BC₂¹⁶⁺ as a scalene triangle: a two-sided bound from Temple's inequality, with the next level bounded by Sturmians

An electron moves around these fixed nuclei, with positions (x, y, z) in bohr:
  1: charge 5 at (−0.05, 0.17, 0)
  2: charge 6 at (−0.16, −0.08, 0)
  3: charge 6 at (0.18, −0.03, 0)
E is the ground-state energy. In atomic units, without the constant repulsion between the nuclei, H = −∇²/2 + V, where V is the sum over the nuclei of −(charge)/(distance from the nucleus). Write Δ for ∇².
A variational calculation with many Gaussians gives E ≈ −60.00 (computed). It guides the search, but the proof does not rely on it. The task is to bound E from both sides, without a basis set. Proved bounds are rounded outwards at each step, and the window comes from the printed bounds.

Let E₁ be the next level among states that are even in z, as the lowest one is. On these states (H − E)(H − E₁) ≥ 0, as no level lies between. For a trial state with mean ⟨H⟩ < E₁ and variance σ² = ⟨H²⟩ − ⟨H⟩², that gives
  ⟨H⟩ − σ²/(E₁ − ⟨H⟩) ≤ E ≤ ⟨H⟩ (Temple's inequality).
E₁ may be replaced by a proved lower bound that is still above ⟨H⟩, but not by a variational estimate, which is too high. So first bound E₁ from below.

Let T = (k² − ∇²)/2. By the Birman–Schwinger principle, H has as many levels below −k²/2 as −kT⁻¹V has eigenvalues above k. For one nucleus of charge Z, that operator's eigenvalues are Z/n, and its eigenfunctions are the Sturmians of shell n, which are hydrogen-like orbitals that all have the exponent k. Keep the shells n ≤ N on each nucleus, and raise its other eigenvalues to Z/(N + 1). In the inner product ⟨f|T|g⟩, that gives
  −kT⁻¹V ≤ C + F,
where the number C is the sum of Z/(N + 1) over the nuclei, and F is the sum of Z(1/n − 1/(N + 1)) times the projection on each shell that is kept. F has finite rank, so its eigenvalues are those of a small matrix of the Sturmians' overlaps. These are polynomials times exponentials, such as (1 + kR) exp(−kR) for two 1s Sturmians a distance R apart. If C plus F's second largest eigenvalue on these states is at most k, then E₁ ≥ −k²/2. Each step tries one more shell on each group of nuclei, up to N = 3, and keeps the best if it gains enough. Here are the smallest such k, rounded up, as shells are added, where N is listed for the groups of nuclei {1}, {2} and {3}:
  N | size of the matrix | C | k | F's two largest eigenvalues | −k²/2, rounded down
  1, 1, 1 | 3 | 8.500 | 11.2 | 3.673, 2.699 | −62.8
  2, 1, 1 | 6 | 7.667 | 10.5 | 4.378, 2.795 | −55.2 (kept)
  1, 2, 1 | 6 | 7.500 | 10.7 | 4.536, 3.119 | −57.3
  1, 1, 2 | 6 | 7.500 | 10.8 | 4.453, 3.226 | −58.4
  3, 1, 1 | 12 | 7.250 | 10.4 | 4.766, 3.075 | −54.1
  2, 2, 1 | 9 | 6.667 | 9.97 | 5.300, 3.297 | −49.8 (kept)
  2, 1, 2 | 9 | 6.667 | 10.2 | 5.137, 3.442 | −52.1
  3, 2, 1 | 15 | 6.250 | 9.81 | 5.723, 3.554 | −48.2
  2, 3, 1 | 15 | 6.167 | 9.89 | 5.792, 3.720 | −49.0
  2, 2, 2 | 12 | 5.667 | 9.44 | 6.157, 3.768 | −44.6 (kept)
  3, 2, 2 | 18 | 5.250 | 9.27 | 6.615, 4.019 | −43.0 (kept)
  2, 3, 2 | 18 | 5.167 | 9.3 | 6.684, 4.131 | −43.3
  2, 2, 3 | 18 | 5.167 | 9.34 | 6.656, 4.169 | −43.7
  3, 3, 2 | 24 | 4.750 | 9.15 | 7.138, 4.399 | −41.9 (kept)
  3, 2, 3 | 24 | 4.750 | 9.18 | 7.115, 4.429 | −42.2
  3, 3, 3 | 30 | 4.250 | 9.05 | 7.645, 4.792 | −41.0 (kept)
At k = 9.05, the condition was verified in interval arithmetic, which proves E₁ ≥ −41.

Terms that are alike share a coefficient, and are written as sums:
  Σ is over all the nuclei
  Σ_A is over nucleus 1
  Σ_C is over nucleus 3
  Σ_K is over the pair (1, 2), 0.27 apart
  Σ_L is over the pair (1, 3), 0.30 apart
  Σ_M is over the pair (2, 3), 0.34 apart
  Σ_T is over the triple (1, 2, 3)
Inside a sum, a, b and d are the electron's distances from the first, second and third nucleus. So |∇a| = 1 and Δa = 2/a, and c = ∇a·∇b is the cosine of the angle between the directions to the two nuclei. Also r² = x² + y² + z².

Now take ψ = P, with P a combination of Slater-like functions, so that Hψ = VP − ΔP/2. The variance is the mean square of Hψ/ψ − ⟨H⟩, the deviation of the local energy. The tables of regions show where that is large, but do not steer the search. Each round scans a fixed list of functions, with exponents and constants sized from the variational calculation, skipping any that are nearly combinations of those in use. Of the candidates that do not raise ⟨H⟩ too far, it keeps the one that gives the least σ². The others shown are sampled afterwards, favouring a low σ² or ⟨H⟩ but leaving out near-ties with the one kept. These rounds are only computed, and the last state is then treated rigorously.

Using the computed E, draw an exponent at random near 0.9√(−2E), and round it. Start with equal orbitals on all the nuclei, P = Σ(exp(−11a)).
Then ⟨H⟩ ≈ −54.4 and σ² ≈ 2000. Temple's correction is about 2000/13 ≈ 150.

Round 1. The variance comes from these regions:
  region | probability | share of σ² | mean deviation there
  within 0.1 of nucleus 1 | 11% | 37% | 38
  within 0.1 of nucleus 2 | 11% | 24% | 29
  within 0.1 of nucleus 3 | 10% | 26% | 35
  in between | 65% | 13% | −16
  over 0.3 from every nucleus | 3% | under 0.5% | −16
Some of the candidates have these Laplacians:
  f = y exp(−11√(0.03 + r²))/(0.03 + r²), Δf = (−55y/((0.03 + r²)√(0.03 + r²)) − 10y/(0.03 + r²)² + 121r²y/(0.03 + r²)² + 55r²y/((0.03 + r²)²√(0.03 + r²)) + 8r²y/(0.03 + r²)³) exp(−11√(0.03 + r²)).
  f = Σ_A(a exp(−30a)), Δf = Σ_A((2/a − 120 + 900a) exp(−30a)).
  f = Σ_L((a + b) exp(−5.5a − 5.5b)), Δf = Σ_L((2/a − 11(a + b)/a + 2/b − 11(a + b)/b − 22(1 + c) + 60.5(1 + c)(a + b)) exp(−5.5a − 5.5b)).
  f = exp(−11√(0.1 + r²)), Δf = (121r²/(0.1 + r²) + 11r²/((0.1 + r²)√(0.1 + r²)) − 33/√(0.1 + r²)) exp(−11√(0.1 + r²)).
  f = x exp(−20√(0.03 + r²)), Δf = (400r²x/(0.03 + r²) + 20r²x/((0.03 + r²)√(0.03 + r²)) − 100x/√(0.03 + r²)) exp(−20√(0.03 + r²)).
With the coefficients that minimize σ² for each of the 90 candidates, the results include:
  function | its coefficient | ⟨H⟩ | σ²
  y exp(−11√(0.03 + r²))/(0.03 + r²) | no gain (meaning under about 1%)
  Σ_T((a + b + d) exp(−3.7a − 3.7b − 3.7d)) | 18 | −59.56 | 34.0
  Σ_A(a exp(−30a)) | 5.7 | −53.85 | 1800
  Σ_L((a + b) exp(−5.5a − 5.5b)) | 24 | −57.82 | 85.2
  exp(−11√(0.1 + r²)) | 36 | −59.67 | 40.4
  x exp(−20√(0.03 + r²)) | no gain
Keep Σ_T((a + b + d) exp(−3.7a − 3.7b − 3.7d)). Rounded, P = Σ(exp(−11a)) + 18 Σ_T((a + b + d) exp(−3.7a − 3.7b − 3.7d)).
Then ⟨H⟩ ≈ −59.6 and σ² ≈ 34. Temple's correction is about 34/19 ≈ 1.8.

Round 2. The variance comes from these regions:
  region | probability | share of σ² | mean deviation there
  within 0.1 of nucleus 1 | 7% | 17% | within ±0.5
  within 0.1 of nucleus 2 | 6% | 18% | −9
  within 0.1 of nucleus 3 | 5% | 8% | −6
  in between | 74% | 49% | 0.5
  over 0.3 from every nucleus | 8% | 8% | 5
Some of the candidates have these Laplacians:
  f = Σ_M(exp(−5.5a − 5.5b)), Δf = Σ_M((−11/a − 11/b + 60.5(1 + c)) exp(−5.5a − 5.5b)).
  f = Σ_M(a exp(−11b)), Δf = Σ_M((2/a − 22a/b + 121a − 22c) exp(−11b)).
  f = exp(−20√(0.03 + r²)), Δf = (400r²/(0.03 + r²) + 20r²/((0.03 + r²)√(0.03 + r²)) − 60/√(0.03 + r²)) exp(−20√(0.03 + r²)).
  f = Σ_M(exp(−2.2a − 8.8b)), Δf = Σ_M((−4.4/a − 17.6/b + 4.84(17 + 8c)) exp(−2.2a − 8.8b)).
With the coefficients that minimize σ² for each of the 89 candidates, the results include:
  function | its coefficient | ⟨H⟩ | σ²
  Σ_M(exp(−5.5a − 5.5b)) | 3.7 | −59.76 | 20.3
  Σ_M(a exp(−11b)) | no gain
  exp(−20√(0.03 + r²)) | 7.7 | −59.75 | 24.3
  Σ_T(exp(−3.7a − 3.7b − 3.7d)) | 6.3 | −59.86 | 12.6
  Σ_M(exp(−2.2a − 8.8b)) | 0.73 | −59.59 | 31.3
Keep Σ_T(exp(−3.7a − 3.7b − 3.7d)). Rounded, P = Σ(exp(−11a)) + 13 Σ_T((a + b + d) exp(−3.7a − 3.7b − 3.7d)) + 6 Σ_T(exp(−3.7a − 3.7b − 3.7d)).
Then ⟨H⟩ ≈ −59.86 and σ² ≈ 13. Temple's correction is about 13/19 ≈ 0.68.

Round 3. The variance comes from these regions:
  region | probability | share of σ² | mean deviation there
  within 0.1 of nucleus 1 | 8% | 33% | 3
  within 0.1 of nucleus 2 | 6% | 29% | −7
  within 0.1 of nucleus 3 | 6% | 10% | −4.5
  in between | 74% | 24% | 0.5
  over 0.3 from every nucleus | 6% | 4% | 2.3
Some of the candidates have these Laplacians:
  f = Σ_M(b² exp(−11a)), Δf = Σ_M((6 − 22b²/a + 121b² − 44bc) exp(−11a)).
  f = Σ_M((a² − b²) exp(−30a)), Δf = Σ_M((−180a + 60b²/a + 900a² − 900b² + 120bc) exp(−30a)).
  f = Σ_M((a − b)² exp(−5.5a − 5.5b)), Δf = Σ_M((4(a − b)/a − 11(a − b)²/a − 4(a − b)/b − 11(a − b)²/b + 4(1 − c) + 60.5(1 + c)(a − b)²) exp(−5.5a − 5.5b)).
  f = Σ_A(exp(−11a)), Δf = Σ_A((121 − 22/a) exp(−11a)).
  f = Σ_M(exp(−5.5a − 5.5b)/(a + b)), Δf = Σ_M((−11/(a(a + b)) − 11/(b(a + b)) + 60.5(1 + c)/(a + b) − 2/(a(a + b)²) − 2/(b(a + b)²) + 22(1 + c)/(a + b)² + 4(1 + c)/(a + b)³) exp(−5.5a − 5.5b)).
With the coefficients that minimize σ² for each of the 88 candidates, the results include:
  function | its coefficient | ⟨H⟩ | σ²
  Σ_M(b² exp(−11a)) | 2.1 | −59.901 | 10.1
  Σ_M((a² − b²) exp(−30a)) | −0.23 | −59.856 | 12.3
  Σ_M((a − b)² exp(−5.5a − 5.5b)) | 28 | −59.939 | 4.80
  Σ_A(exp(−11a)) | −0.34 | −59.935 | 6.18
  Σ_M(exp(−5.5a − 5.5b)/(a + b)) | 0.31 | −59.880 | 11.1
Keep Σ_M((a − b)² exp(−5.5a − 5.5b)). Rounded, P = Σ(exp(−11a)) + 17 Σ_T((a + b + d) exp(−3.7a − 3.7b − 3.7d)) + 10 Σ_T(exp(−3.7a − 3.7b − 3.7d)) + 30 Σ_M((a − b)² exp(−5.5a − 5.5b)).
Then ⟨H⟩ ≈ −59.94 and σ² ≈ 4.9. Temple's correction is about 4.9/19 ≈ 0.26.

Round 4. The variance comes from these regions:
  region | probability | share of σ² | mean deviation there
  within 0.1 of nucleus 1 | 7% | 4% | −0.6
  within 0.1 of nucleus 2 | 7% | 18% | −2.9
  within 0.1 of nucleus 3 | 6% | 23% | −0.3
  in between | 74% | 49% | 0.2
  over 0.3 from every nucleus | 6% | 6% | 1.9
Some of the candidates have these Laplacians:
  f = Σ_C(a exp(−11a)), Δf = Σ_C((2/a − 44 + 121a) exp(−11a)).
  f = Σ_L(exp(−15a − 15b)), Δf = Σ_L((−30/a − 30/b + 450 + 450c) exp(−15a − 15b)).
  f = Σ_M(ab exp(−10a − 10b)), Δf = Σ_M((2a/b + 2b/a − 20a(2 + c) − 20b(2 + c) + 2c + 200ab(1 + c)) exp(−10a − 10b)).
With the coefficients that minimize σ² for each of the 87 candidates, the results include:
  function | its coefficient | ⟨H⟩ | σ²
  Σ_A(a exp(−30a)) | 0.91 | −59.938 | 4.65
  Σ_C(a exp(−11a)) | 1.7 | −59.945 | 3.71
  Σ_L(exp(−15a − 15b)) | −4.7 | −59.946 | 4.35
  Σ_M(ab exp(−10a − 10b)) | 240 | −59.975 | 2.45
Keep Σ_M(ab exp(−10a − 10b)). Rounded, P = Σ(exp(−11a)) + 15 Σ_T((a + b + d) exp(−3.7a − 3.7b − 3.7d)) + 9.1 Σ_T(exp(−3.7a − 3.7b − 3.7d)) + 40 Σ_M((a − b)² exp(−5.5a − 5.5b)) + 240 Σ_M(ab exp(−10a − 10b)).
Then ⟨H⟩ ≈ −59.97 and σ² ≈ 2.5. Temple's correction is about 2.5/19 ≈ 0.13.

Round 5. The variance comes from these regions:
  region | probability | share of σ² | mean deviation there
  within 0.1 of nucleus 1 | 7% | 14% | −1.3
  within 0.1 of nucleus 2 | 7% | 17% | −1.8
  within 0.1 of nucleus 3 | 6% | 15% | 0.9
  in between | 74% | 50% | 0.2
  over 0.3 from every nucleus | 6% | 4% | 0.4
Some of the candidates have these Laplacians:
  f = x² exp(−11√(0.1 + r²))/(0.1 + r²), Δf = (2/(0.1 + r²) − 77x²/((0.1 + r²)√(0.1 + r²)) − 14x²/(0.1 + r²)² + 121r²x²/(0.1 + r²)² + 55r²x²/((0.1 + r²)²√(0.1 + r²)) + 8r²x²/(0.1 + r²)³) exp(−11√(0.1 + r²)).
  f = Σ_K(exp(−2.2a − 8.8b)), Δf = Σ_K((−4.4/a − 17.6/b + 4.84(17 + 8c)) exp(−2.2a − 8.8b)).
  f = z² exp(−11√(0.03 + r²))/(0.03 + r²), Δf = (2/(0.03 + r²) − 77z²/((0.03 + r²)√(0.03 + r²)) − 14z²/(0.03 + r²)² + 121r²z²/(0.03 + r²)² + 55r²z²/((0.03 + r²)²√(0.03 + r²)) + 8r²z²/(0.03 + r²)³) exp(−11√(0.03 + r²)).
  f = Σ_K((a² − b²) exp(−20a)), Δf = Σ_K((−120a + 40b²/a + 400a² − 400b² + 80bc) exp(−20a)).
  f = z² exp(−11√(0.1 + r²))/(0.1 + r²), Δf = (2/(0.1 + r²) − 77z²/((0.1 + r²)√(0.1 + r²)) − 14z²/(0.1 + r²)² + 121r²z²/(0.1 + r²)² + 55r²z²/((0.1 + r²)²√(0.1 + r²)) + 8r²z²/(0.1 + r²)³) exp(−11√(0.1 + r²)).
  f = Σ_M(exp(−15a − 15b)), Δf = Σ_M((−30/a − 30/b + 450 + 450c) exp(−15a − 15b)).
With the coefficients that minimize σ² for each of the 86 candidates, the results include:
  function | its coefficient | ⟨H⟩ | σ²
  x² exp(−11√(0.1 + r²))/(0.1 + r²) | 11 | −59.979 | 2.04
  Σ_K(exp(−2.2a − 8.8b)) | 0.46 | −59.987 | 1.93
  z² exp(−11√(0.03 + r²))/(0.03 + r²) | −1.4 | −59.983 | 1.75
  Σ_K((a² − b²) exp(−20a)) | 0.82 | −59.977 | 2.33
  z² exp(−11√(0.1 + r²))/(0.1 + r²) | −13 | −59.985 | 1.69
  Σ_M(exp(−15a − 15b)) | 7.0 | −59.974 | 2.19
  Σ_L((a + b) exp(−5.5a − 5.5b)) | no gain
Keep z² exp(−11√(0.1 + r²))/(0.1 + r²). Rounded, P = Σ(exp(−11a)) + 17 Σ_T((a + b + d) exp(−3.7a − 3.7b − 3.7d)) + 8 Σ_T(exp(−3.7a − 3.7b − 3.7d)) + 38 Σ_M((a − b)² exp(−5.5a − 5.5b)) + 200 Σ_M(ab exp(−10a − 10b)) − 13z² exp(−11√(0.1 + r²))/(0.1 + r²).
Then ⟨H⟩ ≈ −59.985 and σ² ≈ 1.7. Temple's correction is about 1.7/19 ≈ 0.089.
One more round still finds a gain, but only five rounds were planned, so stop here.

For the last state kept, integration with interval arithmetic on boxes, with separate bounds at the nuclei and far away, gives −59.9923 ≤ ⟨H⟩ ≤ −59.9773 and σ² ≤ 1.74. Temple's correction is at most 1.74/18.9 ≤ 0.0921, which proves −60.0844 ≤ E ≤ −59.9773, a window of 0.11.